Rydberg blockade on an 11-site fragment of the body-centred cubic lattice, at detuning Δ = 1

Among 11 atoms, the blockaded pairs are 1–2, 1–3, 2–4, 2–5, 3–5, 3–6, 3–7, 4–8, 5–8, 5–9, 6–9, 7–9, 8–10, 8–11, 9–10, 9–11. No such pair may be doubly excited. In units of half the Rabi frequency, H = −Σ σˣᵢ − Δk on the allowed configurations, where k counts excited atoms and Δ = 1. Bound the lowest energy E₀.

Bounds, including those on Hψ/ψ, ⟨k⟩ and the cliques' levels, are rounded outwards (lower ones down, upper ones up). Widths come from the printed bounds.

Keeping the blockade only inside the cliques {1}, {2,4}, {3,7}, {5,9}, {6}, {8,10}, {11} enlarges the space, which can only lower the energy. Each clique is then a superatom whose drive grows as √size, with lowest level −(1 + √(1 + 4×2))/2 = −2 and −(1 + √(1 + 4×1))/2 > −1.619, so E₀ ≥ −4×2 − 3×1.619 = −12.857.

Off-diagonal elements are ≤ 0, so E₀ ≥ min Hψ/ψ for any ψ > 0 (Barta). The N(k) configurations with k excitations leave at most F(k) atoms free to be excited. Take ψ = 1.18ᵏ. Then Hψ/ψ (last column) is lowest for an excited set that leaves the most free:
k | N | such a set | its free atoms | F | −k/1.18 − k − 1.18F ≥
0 | 1 | {} | {1…11} | 11 | −12.98
1 | 11 | {1} | {4…11} | 8 | −11.29
2 | 39 | {6,7} | {1,2,4,5,8,10,11} | 7 | −11.96
3 | 58 | {1,6,7} | {4,5,8,10,11} | 5 | −11.45
4 | 44 | {6,7,10,11} | {1,2,4,5} | 4 | −12.11
5 | 22 | {1,4,5,6,7} | {10,11} | 2 | −11.6
6 | 7 | {1,4,5,6,7,10} | {11} | 1 | −12.27
7 | 1 | {1,4,5,6,7,10,11} | {} | 0 | −12.94
So this ψ gives E₀ ≥ −12.98. From above, ψ = 1.9ᵏ weights the rows by N×3.61ᵏ ≈ 1, 39.7, 508, 2729, 7473, 13,488, 15,493, 7990. The unrounded weights give ⟨k⟩ ≥ 5.353, so E₀ ≤ −(1 + 2/1.9)⟨k⟩ ≤ −10.98.

Now let ψ be any function of k. Barta gives E₀ ≥ −11.9 if every ratio r(k) = ψ(k+1)/ψ(k) has F(k)r(k) ≤ 11.9 − k − k/r(k−1). Rounding each down:
  r(0) = 11.9/11 → 1.081
  r(1) = (11.9 − 1 − 1/1.081)/8 → 1.246
  r(2) = (11.9 − 2 − 2/1.246)/7 → 1.184
  r(3) = (11.9 − 3 − 3/1.184)/5 → 1.273
  r(4) = (11.9 − 4 − 4/1.273)/4 → 1.189
  r(5) = (11.9 − 5 − 5/1.189)/2 → 1.347
  r(6) = (11.9 − 6 − 6/1.347)/1 → 1.445
and finally 11.9 − 7 − 7/1.445 ≈ 0.056 ≥ 0. This is a tridiagonal eigenproblem with squared off-diagonals (k+1)F(k) = 11, 16, 21, 20, 20, 12, 7. Rayleigh's upper bound replaces F(k) by its mean (k+1)N(k+1)/N(k), giving 11, 2²×39/11 ≈ 14.2, 3²×58/39 ≈ 13.4, 4²×44/58 ≈ 12.1, 5²×22/44 ≈ 12.5, 6²×7/22 ≈ 11.5, 7²×1/7 ≈ 7.00.

Or each excited atom brings its own factor:
atoms | neighbours | factor | true occupation ≈
1, 4 | 1: {2,3} | 1.42 | 0.72
6, 7, 10, 11 | 6: {3,9} | 1.42 | 0.72
2 | 2: {1,4,5} | 0.5 | 0.002
3, 8 | 3: {1,5,6,7} | 0.5 | 0.0002
5 | 5: {2,3,8,9} | 1.42 | 0.72
9 | 9: {5,6,7,10,11} | 0.5 | <0.0001
Of the 183 configurations, none is worse than the first of these three:
  {2,3,8,9} excited, none free: −4 − 4/0.5 ≥ −12.000
  none excited, all free: −7×1.42 − 4×0.5 ≥ −11.940
  {1,4,5,6,7,10,11} excited, none free: −7 − 7/1.42 ≥ −11.930
So E₀ ≥ −12.000, against −12.98 with one factor.

Barta's and Rayleigh's bounds, each optimized separately, with parameters counted after symmetry and widths relative to the 4.3347 that driving provably gains below −7:
  ψ(k), from the two tridiagonal eigenvalues (7 parameters): [−11.8957, −11.0012], 21%
  a factor per excited atom (6 parameters): [−11.9383, −11.3343], 14%
  × a function of k (12 parameters): [−11.4757, −11.3344], 3.3%
  × a factor per free atom (18 parameters): [−11.3460, −11.3347], 0.26%
  × second-neighbour pair factors (26 parameters): [−11.3383, −11.3347], 0.083%
  eigenvector (all 183 configurations): [−11.3348, −11.3347]

Eigenvectors also give E₀ ≥ −10.1172 at Δ = 0.75 and −12.6343 at 1.25. By concavity in Δ, the ground state's ⟨k⟩ lies between 4(11.3347 − 10.1172) = 4.87 and 4(12.6343 − 11.3347) = 5.1984.